The lowest energy per electron in the attractive Hubbard model on the staggered dimer ladder

Spin-½ electrons move on an infinite one-dimensional lattice with sites A, B, C and D in each cell. Each cell's bonds, with the far end's cell offset in brackets, are of three types:
  α (strong legs): A–B, D–C(1), with t = 1
  β (weak legs): C–D, B–A(1), with t = 0.3
  γ (rungs): A–C, B–D, with t = 1
Each site has three bonds.

  H = −Σ_bonds t T_ij + Σ_sites U d_i,

with T_ij = Σ_σ (c†_iσ c_jσ + h.c.), n_i = n_i↑ + n_i↓ and d_i = n_i↑ n_i↓. Here U = −3. What is the least x = x_c for which H + xN ≥ 0 at every electron number N? Then −x_c is the infimum of the energy per electron.

Bounds are rounded outwards (lower ones down, upper ones up), and Lanczos's values of Δ up. Percentages come from the printed bounds.

A lower bound on x_c. A pair of energy Δ shows that x_c ≥ −Δ/2. At wave number k the one-electron levels solve ε⁴ − (4.18 + 1.2 cos k)ε² + 1.1681 − 0.872 cos k + 0.18 cos 2k = 0. Apply c†_A↑ c†_A↓ + c†_B↑ c†_B↓ + c†_C↑ c†_C↓ + c†_D↑ c†_D↓, summed over the cells R with phase exp(ikR) at k = 0, to the empty lattice. Lanczos's recursion from this state has the diagonal elements −3, 0, 0, 0, 0 and squared couplings 8.36, 1424/209, ≈4.9646, ≈5.0358. Numbers marked ≈ are rounded from exact fractions, which the later steps use. Two vectors give Δ = −1.5 − √(2.25 + 8.36) ≤ −4.7572, and further ones −5.1701, −5.2657 and −5.2913.
A larger basis has every configuration, up to translation, that H reaches in a few steps from a pair within one site. With 160 of them, the lowest Δ is about −5.304 at k = 0, −5.291 at π/6, −5.250 at π/3, −5.183 at π/2, −5.094 at 2π/3, −4.986 at 5π/6 and −4.863 at π. At k = 0 the proved bounds are:
steps | configurations | x_c is at least
1 | 16 | 2.3786
2 | 32 | 2.5978
3 | 48 | 2.6432
4 | 64 | 2.6500
6 | 96 | 2.6521
12 | 192 | 2.6522
One electron at k = 0 has energy at most −2.3000, so x_c ≥ 2.3, which is no better.

An upper bound. Spread the terms of one cell of H + xN over equivalent places in a cluster operator h, or in several (I, II, …). The whole is then a positive sum of symmetric copies of these, so if the empty state is lowest in each, it is an exact ground state. The table has the least x for which this was proved, with each type of term's total shared equally and with the shares optimized. In equal sharing, each of several clusters counts once for every symmetric copy that it has per cell. All sites are equivalent. Sites are named by position, so B1 is site B of cell 1.
row | sites | bonds | equal weights | optimized | excess over 2.6522 | seconds
(a) | A0 C0; A0 B0; B0 A1 | 1γ; 1α; 1β | 3.843 | 3.170 | 20% | <0.1
(b) | A0 B0 C0; A0 C0 D0 | 1α 1γ; 1β 1γ | 4.095 | 2.961 | 12% | <0.1
(c) | A0 B0 C0 D0 | 1α 1β 2γ | 3.196 | 2.866 | 8.1% | <0.1
(d) | A0 B0 D0 A1 | 1α 1β 1γ | 3.575 | 2.852 | 7.5% | <0.1
(e) | A0 B0 C0 D0 C1 | 2α 1β 2γ | 2.966 | 2.792 | 5.3% | 0.1
(f) | A0 B0 C0 D0 A1 C1 | 2α 2β 3γ | 2.972 | 2.748 | 3.6% | 0.3
(g) | A0 B0 C0 D0 A1 B1 C1 | 3α 2β 3γ | 2.920 | 2.719 | 2.5% | 1

Row (a), with sites numbered from 1 as listed, has bonds γ 12 in I, α 12 in II and β 12 in III. At x = 3.17, take
  h on I = −2 T_12 − 5.218(d_1 + d_2)/2 + 5.513(n_1 + n_2)/2.
  h on II = −2 T_12 − 5.217(d_1 + d_2)/2 + 5.513(n_1 + n_2)/2.
  h on III = −0.6 T_12 − 1.565(d_1 + d_2)/2 + 1.654(n_1 + n_2)/2.
With 1, 2, … electrons the lowest levels are all positive: about 0.76, 0.001, 3.66, 5.81 on I; 0.76, 0.001, 3.66, 5.81 on II; 0.23, 0.0006, 1.10, 1.74 on III. So x_c ≤ 3.17.

Row (b) has bonds α 12, γ 13 in I and β 23, γ 12 in II. At x = 2.97, take
  h on I = −2 T_12 − 1.508 T_13 − 6.591 d_1 − 2.025 d_2 − 0.535 d_3 + 5.53 n_1 + 2.289 n_2 + 1.231 n_3.
  h on II = −0.6 T_23 − 0.492 T_12 − 0.235 d_1 − 2.052 d_2 − 0.562 d_3 + 0.436 n_1 + 1.726 n_2 + 0.668 n_3.
The levels are all positive: about 0.45, 0.01, 1.29, 2.02, 6.64, 8.95 on I; 0.16, 0.01, 0.43, 0.65, 2.09, 2.81 on II. So x_c ≤ 2.97. The table's 2.961 has a separate certificate, not shown, with less rounded coefficients.

Row (e) has bonds α 12 45, β 34, γ 13 24. At x = 2.8, take
  h = −0.826 T_12 − 1.174 T_45 − 0.6 T_34 − 0.055 T_13 − 1.945 T_24 − 0.512 d_1 − 3.963 d_2 − 0.37 d_3 − 6.168 d_4 − 0.987 d_5 + 0.771 n_1 + 3.586 n_2 + 0.513 n_3 + 5.166 n_4 + 1.164 n_5.
The levels are all positive: about 0.23, 0.01, 0.48, 0.68, 1.28, 1.48, 3.14, 3.95, 8.45, 10.40. So x_c ≤ 2.8. The table's 2.792 has a separate certificate.

Row (f) has bonds α 12 46, β 25 34, γ 13 24 56. At x = 2.75, take
  h = −2(T_12 + T_46)/2 − 0.6(T_25 + T_34)/2 − 0.446(T_13 + T_56)/2 − 1.554 T_24 − 2.631(d_1 + d_6)/2 − 8.709(d_2 + d_4)/2 − 0.66(d_3 + d_5)/2 + 2.692(n_1 + n_6)/2 + 7.473(n_2 + n_4)/2 + 0.835(n_3 + n_5)/2.
The levels are all positive: about 0.17, 0.004, 0.31, 0.42, 0.96, 1.21, 1.93, 2.17, 3.94, 4.70, 8.33, 10.00. So x_c ≤ 2.75. The table's 2.748 has a separate certificate.

Row (g) is best, and equal weights reach only 2.92. Result: 2.6522 ≤ x_c ≤ 2.719. So no larger complex can lie more than 0.0668 per electron below the best of the trial states. The upper bound comes from row (g), by a separate certificate that is not shown.